Weighted clusters for the spin-1/2 Heisenberg model on the triangle-decorated tungsten carbide net, J = (1, 0.2)

Spins 1/2 sit on the infinite tungsten carbide net with an extra site joined to both ends of every bond. Its 3D cell has eight sites (A1, A2, B1 to B6), and A2(−1,0,0) is A2 shifted by (−1,0,0) cells. Each cell's 18 bonds form two symmetry classes:
class 1, J₁ = 1: A1–A2, A1–A2(−1,0,0), A1–A2(0,1,0), A1–A2(0,0,1), A1–A2(−1,0,1), A1–A2(0,1,1) (original bonds, making a connected net)
class 2, J₂ = 0.2: A1–B1, A1–B2, A1–B3, A1–B4, A1–B5(0,1,1), A1–B6(−1,0,0), A2–B1, A2–B2(0,0,−1), A2–B3(1,0,−1), A2–B4(0,−1,0), A2–B5, A2–B6 (making a connected net)
H = Σ J Sᵢ·Sⱼ counts each bond once, with ħ = 1. Bound the ground-state energy per site, e.

Bounds are rounded outwards (lower ones down, upper ones up), and a tiny safety margin can shift even round values. Gaps and percentages come from the printed numbers.

Let c₁, c₂ be the means of ⟨S·S⟩ over each class. Then e = 0.75 c₁ + 0.3 c₂. Adding angular momenta shows 6c₁ ≥ −2 on a six-arm star (A1, A2, A2(−1,0,0), A2(0,1,0), A2(0,0,1), A2(−1,0,1), A2(0,1,1)) and c₁ + 2c₂ ≥ −3/4 on a triangle (A1, A2, B1). Multiplying by 0.1 and 0.15 and summing gives e ≥ −0.3125.

Any state bounds e from above. These repeat a unit along the given cell vectors, perhaps with commuting or disjoint gates on top, so that interval arithmetic can evaluate them on the infinite lattice.
optimized unit | repeated by | e ≤
eight unentangled spins | (1,0,0) (0,1,0) (0,0,1) | −0.1912
eight spins with 18 commuting gates exp(−iθSᶻSᶻ), one a bond, in local axes | (1,0,0) (0,1,0) (0,0,1) | −0.2254
one 16-site cluster | (1,1,−1) (1,0,0) (0,1,1) | −0.2047
one 16-site cluster joined by one 4-site gate | (1,1,−1) (1,0,0) (0,1,1) | −0.2163

For Anderson's cluster bound, spread one cell's total couplings, 6 for c₁ and 2.4 for c₂, over the matching terms in a cluster, to make an operator W. Averaged over its symmetry copies, ⟨W⟩ = 8e in the ground state, so e ≥ λ/8 for its lowest eigenvalue λ. The weights can be tuned, and other terms added with weights that cancel over equivalent places, since neither changes that average. These are six of 50 clusters tried with tuned weights, each the best trade-off of bound and simplicity in its size range, except IV, picked as a weaker contrast:
I, a class-2 bond with three of its eleven neighbours: A1, B1, A2, A2(−1,0,0), A2(0,1,0)
II, a class-2 bond with six of its eleven neighbours: A1, B1, A2, A2(0,0,1), B3, B5(0,1,1), A2(−1,0,1), A2(0,1,1)
III, a class-2 bond with nine of its eleven neighbours: A1, B1, A2, B2, A2(0,0,1), B4, B6(−1,0,0), A2(−1,0,0), A2(0,1,0), A2(−1,0,1), A2(0,1,1)
IV, a class-1 hexagon with six of its 48 neighbours: A1, A2, A1(1,0,0), A2(1,1,0), A1(1,1,0), A2(0,1,0), B1, B4, B6, B4(1,0,0), B6(0,1,0), B1(1,1,0)
V, A1 with its twelve neighbours: A1, B1, B2, B3, B4, B6(−1,0,0), B5(0,1,1), A2, A2(−1,0,0), A2(0,1,0), A2(0,0,1), A2(−1,0,1), A2(0,1,1)
VI, A1 with its twelve neighbours and two further sites: A1, A2, A2(−1,0,0), A2(0,1,0), A2(0,0,1), A2(−1,0,1), A2(0,1,1), A1(0,0,1), A1(0,0,−1), B1, B2, B3, B4, B6(−1,0,0), B5(0,1,1)

The table has certified lower bounds on e, with the number of free weights in brackets. The gap is from a row's best bound to the best trial state's energy, relative to that energy's magnitude, 0.2254.
cluster | sites | bonds by class | equal weights | tuned weights | added pair terms | added four-site terms | gap | seconds
I | 5 | 3+2 | −0.3702 | −0.3279 (2) | −0.3249 (3) | −0.3248 (4) | 44% | <0.1
II | 8 | 4+6 | −0.3217 | −0.2900 (5) | −0.2894 (8) | −0.2891 (20) | 28% | 0.2
III | 11 | 6+8 | −0.2882 | −0.2600 (8) | −0.2584 (23) | not run | 15% | 0.6
IV | 12 | 6+12 | −0.3545 | none free | none free | none free | 57% | 0.1
V | 13 | 6+12 | −0.2800 | −0.2576 (1) | none free | none free | 14% | 0.6
VI | 15 | 12+12 | −0.2992 | −0.2572 (2) | −0.2569 (4) | not run | 14% | 11
On VI, tuned weights close 57% of the gap from −0.2992 and added pair terms 0.41%. The 11 sites of III beat the 12 of IV by 0.0961.

Number the sites of V from 1 to 13. Each row's terms share its weight evenly.
for | terms | equal weight | mean in a ground state of that W | tuned weight
c₁ | 1–8, 1–9, 1–10, 1–11, 1–12, 1–13 | 6 | −0.310 | 6
c₂ | 1–2, 1–3, 1–4, 1–5, 1–6, 1–7 | 1.2 | 0.209 | 1.447
c₂ | 2–8, 3–11, 4–12, 5–10, 6–9, 7–13 | 1.2 | −0.527 | 0.953
Equal weights let c₂ be −0.527 on 2–8 but 0.209 on the equivalent 1–2. Tuning gives these two terms the weights 0.16 and 0.24, and both means become −0.051 in a mixture of the tuned W's lowest states. For total Sᶻ = 7/2, 9/2, 11/2, 13/2, W's lowest levels are −2.0605, −2.0605, −2.0605, 2.1000, and no other sector goes below the least of them. With these rounded weights, interval Cholesky factorization proves W ≥ −2.0606, so e ≥ −0.2576.

The best lower bound is the table's entry for VI with added pair terms, whose certificate isn't printed. So −0.2569 ≤ e ≤ −0.2254, which is 0.0342 to 0.0657 below the unentangled state's −0.1912.
uncertified mean | optimum of cluster VI | best trial state | difference × coefficient in e
c₁ | −0.3243 | −0.2890 | 0.0265
c₂ | −0.0454 | −0.0289 | 0.0050
The last column adds up to 0.0315, which is cluster VI's gap.

Retuning cluster V, without added terms, at other values of J₂ gives these bounds, beside its uncertified means:
J₂ | e ≥ | c₁ | c₂
−0.4 | −0.2743 | −0.31 | 0.07
−0.2 | −0.2567 | −0.33 | 0.04
0 | −0.2501 | −0.33 | 0.00
0.4 | −0.2791 | −0.30 | −0.09
0.6 | −0.3107 | −0.27 | −0.12
1 | −0.4332 | −0.04 | −0.27
Used as a trial state at another J₂, the original ground state has energy e + (1.5 c₂)(J₂ − 0.2), which can't be below that row's bound. Since e ≤ −0.2254, J₂ = 0.6 gives c₂ ≥ (−0.3107 + 0.2254)/0.6 ≥ −0.143 and J₂ = −0.2 gives c₂ ≤ (−0.2567 + 0.2254)/(−0.6) ≤ 0.053.